Casimir inequalities for a spin-½ Heisenberg strip with four sites, one pentagon and one pendant spin per cell

Each cell n ∈ ℤ has spins aₙ, bₙ, cₙ and dₙ of length ½ (ħ = 1), and

H = Σₙ [aₙ·bₙ + aₙ·dₙ + cₙ·aₙ₊₁ + aₙ·aₙ₊₁ + dₙ·cₙ₊₁].

Bound the ground-state energy per cell, e, in exact rationals by adding angular momenta.

Bounds and percentage ranges are rounded outwards (lower ends down, upper ends up), but a fraction's decimal after ≈ is rounded to the nearest. The gap and percentages come from the printed bounds.

Averaged over n, let x = ⟨aₙ·bₙ⟩, y = ⟨aₙ·dₙ + cₙ·aₙ₊₁⟩/2, z = ⟨aₙ·aₙ₊₁⟩ and u = ⟨dₙ·cₙ₊₁⟩, so that e = x + 2y + z + u. A block here is two groups of spins, with one coupling inside each and one between them. The pairs in a group of total length A add up to [A(A + 1) − Σs(s + 1)]/2, and groups of lengths A ≥ B have a scalar product in [−B(A + 1), AB]. A block's lowest level, averaged over its images under the lattice's symmetries, is a linear inequality on the means, and a linear program combines these.

Single bonds give x ≥ −3/4, y ≥ −3/4, z ≥ −3/4 and u ≥ −3/4, so e ≥ −3/4 − 3/2 − 3/4 − 3/4 = −15/4 = −3.75.

Blocks of three spins:
- a₁·(b₁ + a₂) ≥ −½×(1 + 1), so x + z ≥ −1 (the last optimum had −3/2).
- a₂·(c₁ + d₂) ≥ −½×(1 + 1), so y ≥ −1/2 (was −3/4).
- c₂·(d₁ + a₃) ≥ −½×(1 + 1), so y + u ≥ −1 (was −3/2).
Then e = (x + z) + y + (y + u) ≥ −1 − 1/2 − 1 = −5/2 = −2.5. An optimal point is x = −1/2, y = −1/2, z = −1/2, u = −1/2.

Blocks of four spins:
- a₂·(c₁ + b₂ + d₂) ≥ −½×(3/2 + 1), so x + 2y ≥ −5/4 (was −3/2).
- a₂·(a₁ + b₂ + a₃) ≥ −½×(3/2 + 1), so x + 2z ≥ −5/4 (was −3/2).
Then e = (1/2)(x + 2y) + (1/2)(x + 2z) + (y + u) ≥ −5/8 − 5/8 − 1 = −9/4 = −2.25. An optimal point is x = −3/4, y = −1/4, z = −1/4, u = −3/4. Such blocks of five or six gain nothing in x, y, z and u alone.

Bring in the uncoupled p = ⟨aₙ·cₙ + dₙ·aₙ₊₁⟩/2, q = ⟨bₙ·dₙ + cₙ·bₙ₊₁⟩/2 and r = ⟨aₙ·bₙ₊₁ + bₙ·aₙ₊₁⟩/2, which must cancel in the end:
- a₂·(c₁ + b₂ + d₂ + a₃) ≥ −½×(2 + 1), so x + 2y + z ≥ −3/2.
- With b₁ + d₁ + a₂ of length ½ or 3/2, 3 a₁·(b₁ + d₁ + a₂) + b₁·d₁ + b₁·a₂ + d₁·a₂ is at least −9/4 − 3/4 = −3 or −15/4 + 3/4 = −3, so 3x + 3y + 3z + p + q + r ≥ −3.
- With d₁ + c₂ of length 0 or 1, −2 a₂·(d₁ + c₂) + d₁·c₂ is at least 0 − 3/4 = −3/4 or −1 + 1/4 = −3/4, so u − 4p ≥ −3/4.
- With d₁ + a₂ of length 0 or 1, −2 b₁·(d₁ + a₂) + d₁·a₂ is at least 0 − 3/4 = −3/4 or −1 + 1/4 = −3/4, so p − 2q − 2r ≥ −3/4.
Then e = (1/9)(x + 2y + z) + (8/27)(3x + 3y + 3z + p + q + r) + (8/9)(y + u) + (1/9)(u − 4p) + (4/27)(p − 2q − 2r) ≥ −1/6 − 8/9 − 8/9 − 1/12 − 1/9 = −77/36 ≈ −2.1389. An optimal point is x = −19/36, y = −13/36, z = −1/4, u = −23/36, p = 1/36, q = 5/36, r = 1/4.

All two-group blocks of up to six among nine consecutive spins (ordered a₁, b₁, c₁, d₁, a₂, …), with 21 unknowns, give e ≥ −67/32 ≈ −2.0938 from 11 inequalities, a separate certificate that is not printed. The uncoupled p, q and r were picked with hindsight, by trying subsets of the means in this program's certificate.

From above, take products of blocks in which two groups at full length are coupled to their least total spin. The projection theorem gives the moments, and a bond between blocks has their product. Periods of 1 and 2 cells were searched.
- Single spins, repeated every two cells: point a₁, c₁, d₁, b₂, d₂ up and b₁, a₂, c₂ down. Then x = −1/4, y = (−3×1/4 + 1/4)/4 = −1/8, z = −1/4 and u = (−1/4 + 1/4)/2 = 0, so e ≤ −3/4 = −0.75.
- Pairs, repeated every cell: couple a₁ with b₁ to a singlet, so that ⟨a₁·b₁⟩ = −3/4; likewise d₁ with c₂. Then x = −3/4, y = 0, z = 0 and u = −3/4, so e ≤ −3/2 = −1.5.
- Up to five spins: nothing lower was found.

Numerically, locally translation-invariant density matrices on 11 spins certify e ≥ −1.835 (0.6 s for the best cluster tried), and a matrix-product state of bond dimension 32 certifies e ≤ −1.799 (1 s). The gap between the rational bounds −67/32 (from all two-group blocks) and −3/2 is 0.594, about 33% of |e| ≈ 1.799. By the numerical bounds, the rational lower bound's own error is 43 to 50% of that gap.

The matrix-product state has x = −0.583, y = −0.220, z = −0.140, u = −0.636, p = 0.007, q = 0.169 and r = 0.107 (uncertified). Its excess over −77/36 is the sum of each inequality's slack times its multiplier:

inequality | slack | multiplier | product
x + 2y + z ≥ −3/2 | 0.337 | 1/9 | 0.037
3x + 3y + 3z + p + q + r ≥ −3 | 0.454 | 8/27 | 0.135
y + u ≥ −1 | 0.144 | 8/9 | 0.128
u − 4p ≥ −3/4 | 0.086 | 1/9 | 0.010
p − 2q − 2r ≥ −3/4 | 0.205 | 4/27 | 0.030

These products, from the rounded means, add up to 0.340.